Which operators carry a lower bound: the π electrons of the radical C=C([O])O with its O3–C2–O4–H7 dihedral at 60°

The radical C₂H₃O₂ (SMILES C=C([O])O, with its heavy atoms numbered from the left), turned about its C2–O4 bond so that the dihedral O3–C2–O4–H7 is 60° (from 0°). Bond lengths in Å: C2–O3 1.22. We keep 3 electrons in 3 localized ROHF/6-31G orbitals of the doublet, and freeze the other 28. Filled in the mean field: 1 = π(C2–O3). Half filled: 2 = p(C1). Empty: 3 = π*(C2–O3).

Let a_p and b_p remove an up and a down electron from orbital p, and E_pq = a_p†a_q + b_p†b_q. Then H = Σ h_pq E_pq + ½ Σ (pq|rs) (E_pq E_rs − δ_qr E_ps) is defined by these rounded integrals, with h_pq = h_qp and (pq|rs) = (qp|rs) = (rs|pq). Any others are set to zero. That can drop small repulsion integrals. With that and the rounding, this H is only a model of the active space. Energies are in millihartree.
h11 = −1381, h22 = −958, h33 = −888, h12 = 27, h13 = 36, h23 = −113
(11|11) = 562, (11|22) = 290, (11|33) = 485, (22|22) = 495, (22|33) = 341, (33|33) = 518
(12|12) = 42, (13|13) = 132, (23|23) = 61
(11|12) = −72, (11|13) = −65, (11|23) = 86, (22|12) = 45, (22|13) = 12, (22|23) = −77, (33|12) = −15, (33|13) = 37, (33|23) = 53
(12|13) = 58, (12|23) = −35, (13|23) = −17

E₀ is the lowest energy of this finite-basis H for 3 electrons with total spin 1/2. ⟨H⟩ is linear in the moments γ_pq = ⟨E_pq⟩ and Γ(pq|rs) = ⟨E_pq E_rs⟩ − δ_qr γ_ps, the spin-free one- and two-electron reduced density matrices (RDMs). As H is real, we can take the state to be real, with γ_pq = γ_qp and Γ(pq|rs) = Γ(rs|pq) = Γ(qp|sr). Minimizing ⟨H⟩ over all values of the moments that meet a chosen set of necessary conditions is a semidefinite program, and gives a lower bound (the variational 2-RDM method, or bootstrap).

Our operators are the excitations E_pq, the triplet excitations M_pq = √6 b_p†a_q, the singlet pairs S_pq = b_q a_p + b_p a_q, the triplet pairs T_pq = √6 a_q a_p, the hole pairs S† and T†, and c_p = √2 a_p and c†. The square roots only clear fractions. Averaging a state over all directions of its spin leaves γ and Γ unchanged, so we always do so, for trial states too. Then γ and Γ determine the averages of our operators' products. Normal ordering gives
⟨M_pq†M_rs⟩ = 3δ_pr γ_qs − Γ(qp|rs) − 2Γ(qs|rp)
⟨S_pq†S_rs⟩ = Γ(pr|qs) + Γ(ps|qr)
For holes, add 2δ_pq w_rs + 2δ_rs w_pq − δ_ps w_rq − δ_rq w_ps to each Γ(pq|rs), where w = δ − γ.

The N-representability conditions that we impose are:
- Sum rules, two for the number of electrons and one for the total spin: R = Σ γ_pp − 3, R_pq = Σ_r Γ(pq|rr) − 2γ_pq and V = Σ Γ(pq|qp) are zero.
- Box bounds: 0 ≤ γ_pp ≤ 2, 0 ≤ Γ(pp|qq) ≤ 4, and any other γ is within ±1 and Γ within ±2.
- ⟨A†A⟩ ≥ 0 for each single operator A above.
- The square O†O has ⟨O†O⟩ ≥ 0 for every real combination O of the operators in a chosen basis, so that their moment matrix ⟨A†B⟩ is positive semidefinite. It has a block for each type of operator, and the constant 1 counts as type E. Complete blocks give the P (S, T), Q (S†, T†) and G (E, M) conditions.

This H is small enough to diagonalize, so we do that first. To make a trial state, we take the main kets of the exact lowest state, and optimize and round their amplitudes. This trial state, which we don't normalize, gives an upper bound. In its kets, pq creates the singlet pair a_p†b_q† + a_q†b_p†, pp creates a_p†b_p†, and a lone p creates a_p†.
ψ = 200|11 2⟩ − 29|33 2⟩ − 20|23 1⟩ + 16|22 3⟩ − 15|22 1⟩ − 5|13 2⟩ − 3|33 1⟩
Its energy is U ≈ −2649.067, and its correlation energy, counted from its first ket, is 29. The orbitals hold 1.93, 1.01 and 0.06 electrons. By the gap we mean U minus the lower bound, and by a gain or loss a rise or fall of the lower bound. We also use E₀ to judge our progress and decide when to stop.

We start with all 43 operators in the basis. The bound is then −2649.957, and the gap is 0.890. Adding the T1 and T2 conditions as well, ⟨O†O + OO†⟩ ≥ 0 for every cubic O, would leave 0.020. The question is which of our operators the bound needs, if we let the gap grow to a limit of about 7.3. Choices are made before rounding, and ties or very near ties are broken arbitrarily. Gains, losses and computed bounds follow from the rounded gaps, so a very small gain or loss shows as zero. Moments, matrix entries, weights and other diagnostics are each rounded from unrounded values, so they can disagree in the last digits, or show as zero when small. Numbers are computed in floating point unless they are called proved. Proved bounds are rounded outwards, and the windows between them come from the printed numbers, as do percentages. By the minimizer we mean the optimal moments, taken near their analytic centre if they aren't unique.

Leaving aside the smallest blocks:
block | operators | gap without it | gap with no other block
E | 10 | 0.890 | 31.3
M | 9 | 3.70 | 155.9
S | 6 | 4.93 | 571
S† | 6 | 3.98 | 340
T | 3 | 0.890 | 2761
T† | 3 | 0.890 | 2887

The dual solution is a certificate: it writes ⟨H⟩ as the bound plus nonnegative terms, such as weighted squares. A term's slack is its value in ψ, so the slacks add up to the gap and show where the bound, or ψ, falls short. In a tight certificate, an operator's square can therefore have a large weight only if the operator nearly annihilates ψ. A certificate's split into squares isn't unique, so squares that we quote in different places can come from different splits.

These are some of the certificate's main squares:
weight | operator | slack
159 | S13 − 0.1 S22 + 0.04 S33 + … | 0.01
112 | M13 + 0.18 M12 − 0.16 M31 − 0.13 M11 + … | 0.56
107 | S13† + 0.7 S12† − 0.6 S11† − 0.11 S23† + … | 0.02
79 | S23 − 0.77 S22 − 0.06 S12 + 0.04 S11 + … | 0.02
55 | S22† + 0.32 S12† + 0.15 S11† + 0.03 S33† + … | 0.02
15 | S33 + 0.99 S22 − 0.19 S12 + 0.16 S11 | 0.26
1.3 | S11† + 0.15 S33† + 0.15 S23† + … | 0.0004
Since S13 takes an electron from the nearly empty π*(C2–O3), it nearly annihilates ψ, and its square averages to only 0.0026 there.
To see why M13 and M31 go together, note that M13|33 2⟩ = −M31|11 2⟩. These kets have amplitudes −29 and 200 in ψ, so they cancel in M13 − 0.14 M31. Its square averages to 0.049 in ψ, against 0.17 for M13 alone.
Since S13† puts an electron into the nearly full π(C2–O3), it nearly annihilates ψ, and its square averages to only 0.014 there.

Losses from leaving out sum rules instead: the R_pp → 0.114; the other R_pq → 0.000; the spin rules → 1.544; all but R → 2.12.

We first remove the whole of blocks E, T, T†, c and c†, which leaves a gap of 0.890. We then try removing each operator in turn, and drop M33, which adds little. That leaves a gap of 0.891. From here we remove one operator at a time. Removing an operator is like adding an infinite ε to its diagonal entry in the moment matrix. As ε grows, the bound falls at the rate Z, the operator's diagonal entry in the certificate's Gram matrix. But Z shrinks as other operators take over, at first over the range r = −Z/(dZ/dε). So Zr is a rough guide to the loss. It is usually too low, and far too low if the others can't take over fully. One extra solve gives Z and r for every operator, from the interior-point solver's Hessian on the central path at a barrier weight of gap/200. The first time, we try every removal by solving again. After that we try the four with the least Zr, five at random, and those that lost least when last tried. We take the one that loses least, and the tables show it with a random sample of the others that we tried.

With 20 operators left, the gap is 0.891. We try 20 removals, and show 7.
operator | Z | r | Zr | loss
M21 | 0.81 | 2.7 | 2.2 | 1.377
M22 | 1.5 | 7.0 | 11 | 2.41
M23 | 0.66 | 0.070 | 0.046 | 0.077
M31 | 2.7 | 13 | 35 | 2.41
S12 | 0.93 | 0.43 | 0.40 | 1.066
S12† | 58 | 0.23 | 13 | 12.40
S23† | 1.3 | 0.76 | 1.0 | 2.48
We remove M23, which moves an electron from π*(C2–O3) to p(C1) and flips its spin.

With 19 operators left, the gap is 0.968. We try 9 removals, and show 5.
operator | Z | r | Zr | loss
M11 | 1.4 | 0.032 | 0.045 | 0.073
M13 | 109 | 0.23 | 25 | 2.34
S12 | 0.95 | 0.43 | 0.41 | 1.072
S11† | 43 | 0.18 | 7.7 | 45.8
S13† | 112 | 0.010 | 1.1 | 4.05
We remove M11, which flips the spin in π(C2–O3). That makes M13 matter more: its loss rises from 2.34 to 3.06.

With 18 operators left, the gap is 1.041. We try 9 removals, and show 7.
operator | Z | r | Zr | loss
M13 | 112 | 0.63 | 71 | 3.06
M32 | 0.019 | 3.8 | 0.072 | 0.164
S12 | 1.1 | 0.40 | 0.44 | 1.070
S13 | 175 | 0.010 | 1.8 | 5.88
S33 | 15 | 0.27 | 4.1 | 12.41
S11† | 41 | 1.0 | 41 | 210.7
S33† | 0.63 | 2.2 | 1.4 | 2.98
We remove M32, which moves an electron from p(C1) to π*(C2–O3) and flips its spin. That makes S12 matter more: its loss rises from 1.070 to 3.92.

With 17 operators left, the gap is 1.205. We try 12 removals, and show 6.
operator | Z | r | Zr | loss
M12 | 1.0 | 0.10 | 0.10 | 0.190
M31 | 2.5 | 15 | 38 | 2.89
S11 | 0.79 | 2.5 | 2.0 | 4.47
S12 | 1.8 | 1.0 | 1.8 | 3.92
S23 | 80 | 1.4 | 112 | 81.2
S23† | 1.7 | 0.62 | 1.1 | 2.70
We remove M12, which moves an electron from p(C1) to π(C2–O3) and flips its spin.

With 16 operators left, the gap is 1.395. We try 10 removals, and show 7.
operator | Z | r | Zr | loss
M21 | 0.91 | 3.9 | 3.5 | 2.69
M22 | 1.1 | 5.4 | 5.9 | 2.69
M31 | 2.5 | 15 | 38 | 2.70
S11 | 0.87 | 2.5 | 2.2 | 5.06
S13 | 193 | 0.010 | 1.9 | 5.92
S33 | 14 | 0.38 | 5.3 | 43.2
S22† | 43 | 0.029 | 1.2 | 35.6
We remove M21, which moves an electron from π(C2–O3) to p(C1) and flips its spin.
The new minimizer has Γ(13|13) = −0.32 (−0.28 in ψ; coefficient 132 in ⟨H⟩, counting every term with this moment) and Γ(13|31) = 0.002 (−0.013 in ψ; coefficient 132 in ⟨H⟩). For A = M13, B = M31, C = M21 and D = M22,
⟨A†A⟩ = 3γ33 − 2Γ(11|33) − Γ(13|31) = 0.186
⟨A†B⟩ = −3Γ(13|13) = 0.966, ⟨B†B⟩ = 3γ11 − 2Γ(11|33) − Γ(13|31) = 5.78
⟨A†C⟩ = −3Γ(12|13) = 0.266, ⟨B†C⟩ = −2Γ(11|23) − Γ(12|31) = −0.01, ⟨C†C⟩ = 3γ11 − 2Γ(11|22) − Γ(12|21) = 2.90
⟨A†D⟩ = −2Γ(12|23) − Γ(13|22) = −0.323, ⟨B†D⟩ = −2Γ(12|23) − Γ(13|22) = −0.32, ⟨C†D⟩ = 3γ12 − 3Γ(12|22) = 0.00, ⟨D†D⟩ = 3γ22 − 3Γ(22|22) = 2.98
So O = A − 0.16B − 0.1C + 0.1D has ⟨O†O⟩ = −0.024, against 0.0069 in ψ.

Next we remove these, with the gap after each: M13 → 4.10; M22 → 4.10; M31 → 4.10.

Every removal that we try now would take the gap past our limit, so we stop. A check of all the removals shows that the cheapest, of S13, would raise it to 9.55. We end with these 12 operators, for which the bound is −2653.17 and the gap is 4.10:
Complete blocks: S, S†

Losses don't add. Two operators that can stand in for each other lose more together than the sum, and two that need each other lose less. We try a random 40 of the 54 pairs that share an orbital or a block. These are the three that lose most relative to the sum, the two that lose least, and two more at random:
A | B | without A | without B | without both
S11 | S13† | 14.26 | 222.3 | 474
S12 | S13 | 7.22 | 5.45 | 89.2
S12 | S12† | 7.22 | 151.0 | 922
S12 | S23† | 7.22 | 14.60 | 152.9
S22 | S23 | 152.0 | 106.6 | 183.7
S22 | S33 | 152.0 | 43.0 | 155.6
S22 | S22† | 152.0 | 36.6 | 935

For comparison, a greedy search upwards from an empty basis picks these, with the gap after each: S11†, S12†, S13† and S23† → 1458; S22† → 846; S33† → 340; S22 and S23 → 137.9; S12 → 66.5; S33 → 29.12; S11 → 9.55; S13 → 4.10.

For a proof in whole numbers, we take the conditions that we chose, and leave out operators or split blocks wherever that loses little. We then search for whole numbers near their sum-of-squares certificate for 4⟨H⟩, by lattice reduction and simulated annealing, having found nothing good enough for 2⟨H⟩. Each Gram matrix Z below is given by its lower triangle. It is positive semidefinite, since in Gaussian elimination every pivot is positive, and so Σ Z_AB ⟨A†B⟩ ≥ 0.

S23: 518
S33: 37 355
S22: −200 57 217
S13: −54 −7 0 194
S12: −68 −20 0 10 14
S11: 33 63 0 −13 −7 13
Pivots: 518, 352, 125, 185, 0.13, 0.02

S13†: 632
S11†: −211 461
S12†: 222 −141 452
S22†: −70 42 86 168
S23†: −14 83 −72 −10 24
S33†: −13 69 −14 4 13 11
Pivots: 632, 391, 363, 124, 0.02, 0.01

Sum rules: −1946 R + 325 R11 + 16 R12 + 376 R13 + 369 R22 + 224 R23 + 453 R33 − 149 V
Subtract the averages of all these from 4⟨H⟩. For example, these coefficients of 4⟨H⟩ split as follows:
Γ(11|12): −576 = −28 (S) − 564 (S†) + 16 (sum rules)
Γ(11|13): −520 = −52 (S) − 844 (S†) + 376 (sum rules)
Γ(12|13): 464 = 132 (S) + 332 (S†)
Γ(12|21): 168 = 14 (S) + 452 (S†) − 298 (sum rules)
Γ(12|22): 360 = 344 (S†) + 16 (sum rules)
Γ(12|23): −280 = −136 (S) − 144 (S†)
Γ(13|13): 528 = 252 (S) + 276 (S†)
The remainder is −10614 + 336Γ(11|33), which by the box bounds is at least −10614.
So E₀ ≥ −10614/4. The computed bound was −2653.17, so this shorter proof gives up 0.33.

With the trial state, we have proved −2653.50 ≤ E₀ ≤ −2649.06, a window of 4.44, or 15% of ψ's correlation energy. Our earlier diagonalization gave E₀ ≈ −2649.09, so the lower bound is off by 4.41 and the upper by 0.03.